Casimir bounds for Mn₈Fe₆ as a polyhedron of 6 triangles and 9 quadrilaterals

Sites 1, 3, 6, 9, 11, 13 are Fe³⁺ (s = 5/2); sites 2, 4, 5, 7, 8, 10, 12, 14 are Mn³⁺ (s = 2). H = Σ J Sᵢ·Sⱼ over 27 bonds (model values, cm⁻¹):
J = 20 on the path 8–9–…–14, 1–2, 1–4, 1–12, 2–3, 3–4, 3–7, 5–6, 5–13, 6–7, 6–14, 7–9, 8–11
J = 12 on 2–8, 2–12, 4–5, 4–7, 5–12, 7–8, 7–14, 10–12, 10–14
Bound E₀, the lowest of its 1.8×10¹⁰ energies, by splitting H into solvable pieces.

Bounds are rounded outwards (lower ones down, upper ones up). Gaps, the slack and its shares come from the printed numbers.

If H is a sum of pieces, E₀ is at least the sum of their lowest eigenvalues. S(A) sums the spins on the sites A, so S(A)² = Σ s(s+1) + 2Σ Sᵢ·Sⱼ. Two such spins of sizes a and b, coupled to c (written a ⊗ b → c), have S(A)·S(B) = [c(c+1) − a(a+1) − b(b+1)]/2. Images are under the 6 symmetries generated by (1 3)(2 4)(5 8)(6 11)(7 12)(9 13)(10 14) and (1 13 11)(2 5 10)(3 6 9)(4 14 8).

Minimizing each bond, E₀ ≥ −18×20×2×(5/2 + 1) − 9×12×2×(2 + 1) = −3168. That would need S₇·S(3,4,6,8,9,14) = −3×7 − 3×6 = −39, below its minimum −29.

A star is a site with some of its neighbours. A linear program shares the couplings among stars:
  6 S₇·S(3,4,6,8,9,14) ≥ −6×2×(27/2 + 1) = −174; likewise S₁₂·S(1,2,5,10,11,13)
  6 S₂·S(1,3,8,12) ≥ −6×2×(9 + 1) = −120 [6 images]
  14 S₁·S(2,4,12) ≥ −14×(5/2)×(6 + 1) = −245 [6 images]
Pairs in several pieces get their full J: 14 + 6 = 20 on 1–2, 1–4, 1–12; 2×6 = 12 on 2–8, 2–12 (and pairs equivalent by symmetry). So E₀ ≥ −2×174 − 6×120 − 6×245 = −2538. No weights do better: ⟨Sᵢ·Sⱼ⟩ = −5 on 1–2; −83/12 on 1–4; −67/12 on 1–12; −4 on 2–8; −49/12 on 2–12 (and images) obeys all such inequalities at this energy. But it makes S(1,2,12)² = 20.75 + 2×(−5 − 67/12 − 49/12) = −103/12, below its minimum 0.75.

Adding triangles:
  8 S₁·S(2,4,12) ≥ −8×(5/2)×(6 + 1) = −140 [6 images]
  6 S(1,2,12)² ≥ 6×(1/2)×(3/2) = 4.5; likewise S(3,4,7)², S(5,12,13)², S(6,7,14)², S(7,8,9)² and S(10,11,12)²
  6 S₂·S(3,8) ≥ −6×2×(9/2 + 1) = −66; likewise S₄·S(1,5), S₅·S(4,6), S₈·S(2,11), S₁₀·S(9,14) and S₁₄·S(10,13)
  6 S₁·S₄ ≥ −6×2×(5/2 + 1) = −42; likewise S₂·S₃, S₅·S₆, S₈·S₁₁, S₉·S₁₀ and S₁₃·S₁₄
Pairs in several pieces get their full J: 12 + 8 = 20 on 1–2, 1–12; 8 + 2×6 = 20 on 1–4; 2×6 = 12 on 2–8 (and pairs equivalent by symmetry). Subtract the squares' s(s+1) terms, 36×8.75 + 72×6 = 747. So E₀ ≥ −6×140 + 6×4.5 − 6×66 − 6×42 − 747 = −2208. Bicliques such as S(1,3)·S(2,4) gain nothing.

Any state's mean energy bounds E₀ from above. A collinear state with 2, 4, 5, 7, 8, 10, 12, 14 down frustrates 2–8, 2–12, 4–5, 4–7, 5–12, 7–8, 7–14, 10–12, 10–14 and gives −18×100 + 9×48 = −1368. In a coupled state Sᵢ acts as gᵢS(A) (projection theorem), with g = 1 at first. Joining A to B adds the energy K times the product S(A)·S(B), where K = Σ J gᵢgⱼ over the bonds between them:
  Align S(1,3) to 5: g = 1/2.
  Align S(2,4) to 4: g = 1/2.
  Align S(5,14) to 4: g = 1/2.
  Align S(6,13) to 5: g = 1/2.
  Align S(7,12) to 4: g = 1/2.
  Align S(8,10) to 4: g = 1/2.
  Align S(9,11) to 5: g = 1/2.
  S(5,14) with S(6,13), 4 ⊗ 5 → 1: product (2 − 20 − 30)/2 = −24, K = 4×20×(1/2)×(1/2) = 20, energy −480; g scales by (20 − 24)/2 = −2 and 3.
  S(5,6,13,14) with S(7,12), 1 ⊗ 4 → 3: product (12 − 2 − 20)/2 = −5, K = 2×12×(−1)×(1/2) + 2×20×(1/2)×(3/2) = 18, energy −90; g scales by (2 − 5)/12 = −1/4 and 5/4.
  S(1,3) with S(2,4), 5 ⊗ 4 → 1: product (2 − 30 − 20)/2 = −24, K = 4×20×(1/2)×(1/2) = 20, energy −480; g scales by (30 − 24)/2 = 3 and −2.
  S(1,2,3,4) with S(5,6,7,12,13,14), 1 ⊗ 3 → 2: product (6 − 2 − 12)/2 = −4, K = 2×20×(5/8)×(3/2) + 2×12×(−1)×(5/8) + 12×(−1)×(1/4) = 19.5, energy −78; g scales by (2 − 4)/6 = −1/3 and 4/3.
  S(1…7,12,13,14) with S(8,10), 2 ⊗ 4 → 6: product (42 − 6 − 20)/2 = 8, K = 2×12×(1/3)×(1/2) + 2×12×(1/2)×(5/6) = 14, energy 112; g scales by (6 + 8)/42 = 1/3 and 2/3.
  S(1…8,10,12,13,14) with S(9,11), 6 ⊗ 5 → 1: product (2 − 42 − 30)/2 = −35, K = 2×20×(5/18)×(1/2) + 4×20×(1/3)×(1/2) = 170/9, energy −5950/9.
So E₀ ≤ −2×480 − 90 − 78 + 112 − 5950/9 = −15094/9, with S = 1.

method | certified E₀ | relative gap to −1752.0
27 bonds | ≥ −3168.0 | 81%
+ 204 stars | ≥ −2538.0 | 45%
+ 6 triangles | ≥ −2208.0 | 26%
+ 9 bicliques | ≥ −2208.0 | 26%
+ mixtures of S(A)², S(B)², S(A)·S(B) on pairs, ≤ 6 connected sites, stars or bicliques (0.4 s) | ≥ −1953.5 | 12%
SDP, ⟨O†O⟩ ≥ 0 for O linear in the spins (19 moments, <0.1 s) | ≥ −2158.1 | 23%
SDP, O quadratic (752 moments, 0.8 s) | ≥ −1802.8 | 2.9%
collinear | ≤ −1368.0 | 22%
coupled | ≤ −1677.1 | 4.3%
matrix-product state (80 multiplets kept, S = 1, 6 s) | ≤ −1752.0 | 0

Uncertified ⟨Sᵢ·Sⱼ⟩, averaged over images, in the matrix-product state (coupled state in brackets): −5.29 (−5.94) on 1–2, −5.61 (−5.94) on 1–4, −4.08 (−4.12) on 1–12, −1.62 (1.22) on 2–8, 1.44 (2.78) on 2–12. The last split's slack, −1752 + 2208 = 456, divides among its pieces by how far their means in that state (from unrounded correlations) exceed their minima:
piece | mean | minimum | share with images
6 S(1,2,12)² | 29.4 | 4.5 | 33%
6 S₂·S(3,8) | −43.4 | −66 | 30%
8 S₁·S(2,4,12) | −119.8 | −140 | 27%
6 S₁·S₄ | −33.7 | −42 | 11%
Rounding makes the shares total 101%.